Vibrational levels v = 0 to 4 of ¹³⁸Ba²⁸Si

The ³Σ⁻ state of ¹³⁸Ba²⁸Si, not rotating and with electron spin ignored, is modelled in cm⁻¹ on the whole line by

H = −0.7248 d²/dx² + V, V = 15670y² − 500y³ − 500y⁴ − 100y⁵ + 800y⁶, y = 1 − e⁻ˣ < 1.

Here x = 1(r − 3.062) for a bond length r in Å, and the reduced mass 23.258 u gives the kinetic coefficient K = 0.7248. V was fitted to B3LYP/def2-TZVPP energies from 2.77 to 3.50 Å (rms error 0.2 cm⁻¹ about its unrounded minimum) and made to keep a single well outside that range; the rounded numbers define H.

Enclose the eigenvalues E₀ < … < E₄. Could a single Morse curve have these 5 levels? All claims are about this model, not about experiment.

Bounds, including derived ones and any figure marked "at least", are rounded outwards (lower ones down, upper ones up). Unless stated otherwise, widths and differences come from the printed numbers.

A lower bound on E₄ from a trial function needs one on E₅ first. The Morse curve M = 15200y² lies under V, since V − M ≈ 470y² − 500y³ − 500y⁴ − 100y⁵ + 800y⁶ is never negative for y ≤ 1 (Sturm's theorem). Its levels, 209.9234(v + ½) − 0.7248(v + ½)², are lower bounds by the min–max principle: E₀ ≥ 104.7, E₁ ≥ 313.2, E₂ ≥ 520.2, E₃ ≥ 725.8, E₄ ≥ 929.9 and E₅ ≥ 1132.6.

As trial functions take φ_v = exp(−(146.31 − v)x − 146.9e⁻ˣ) L_v^(292.62 − 2v)(293.8e⁻ˣ), with L a Laguerre polynomial. They are the eigenfunctions of a Morse curve close to 15641(y − 0.000613)², and their mean energies ε and variances σ² are rational. Kato's inequalities, ε − σ²/(β − ε) ≤ E_v ≤ ε + σ²/(ε − α) for E_(v−1) ≤ α < ε < β ≤ E_(v+1), pass each level's best bound so far to its neighbour. Going down, the first step is 943.10375 − 2.9883/(1132.6 − 943.10375) for E₄. Going up from E₀ ≤ 106.3712, the first step is 317.92378 + 1.484/211.55258 for E₁.

v | ε | σ² | lower | upper
0 | 106.37114 | 0.7457 | 106.3676 | 106.3712
1 | 317.92378 | 1.484 | 317.9167 | 317.9308
2 | 527.89402 | 1.306 | 527.8877 | 527.9003
3 | 736.28599 | 1.402 | 736.2792 | 736.2928
4 | 943.10375 | 2.9883 | 943.0879 | 943.1183

Lehmann's method uses all functions at once: if (H − λ)(H − 1132.6) is negative on a j-dimensional space, at least j levels lie between λ and 1132.6, and as at most 5 lie below that, E_(5−j) > λ. Take exp(−(142.31 + k)x − 146.9e⁻ˣ) for k = 0, …, N − 1, which span φ₀ to φ₄ at N = 5. With Ritz values from above, the widths, in parts per million of the fundamental (211.6 cm⁻¹), are as follows. The first row is the table above, and the others are taken before rounding. Only the first row's time includes optimizing the exponents.

functions | E₀ | E₁ | E₂ | E₃ | E₄ | time
one each | 17 | 67 | 60 | 64 | 140 | 600 ms
N = 5 | <0.001 | 0.11 | 4.5 | 14 | 68 | 7 ms
N = 9 | <0.001 | <0.001 | <0.001 | <0.001 | 0.21 | 8 ms
N = 13 | <0.001 | <0.001 | <0.001 | <0.001 | <0.001 | 10 ms

For v = 1 and 2, ε is provably below E_v (by up to 0.00095), so the mean alone would have been a false upper bound. The best of these enclosures for ¹³⁸Ba²⁸Si, rounded outwards, are:

v | E_v | E_v − 2E_(v−1) + E_(v−2)
0 | [106.36781, 106.36782] | –
1 | [317.92396, 317.92397] | –
2 | [527.89497, 527.89498] | [−1.58516, −1.58512]
3 | [736.28482, 736.28483] | [−1.58118, −1.58114]
4 | [943.09742, 943.09743] | [−1.57727, −1.57723]

A Morse spectrum has equal second differences, so these levels are not one. Extrapolating it from the lowest three gives 6E₂ − 8E₁ + 3E₀ for v = 4. That lies in [943.08149, 943.08166], and is too low by at least 0.015 cm⁻¹.

Gaps and ratios use the printed bounds unless stated. Intermediate decimals and uncertified values are each rounded from full precision.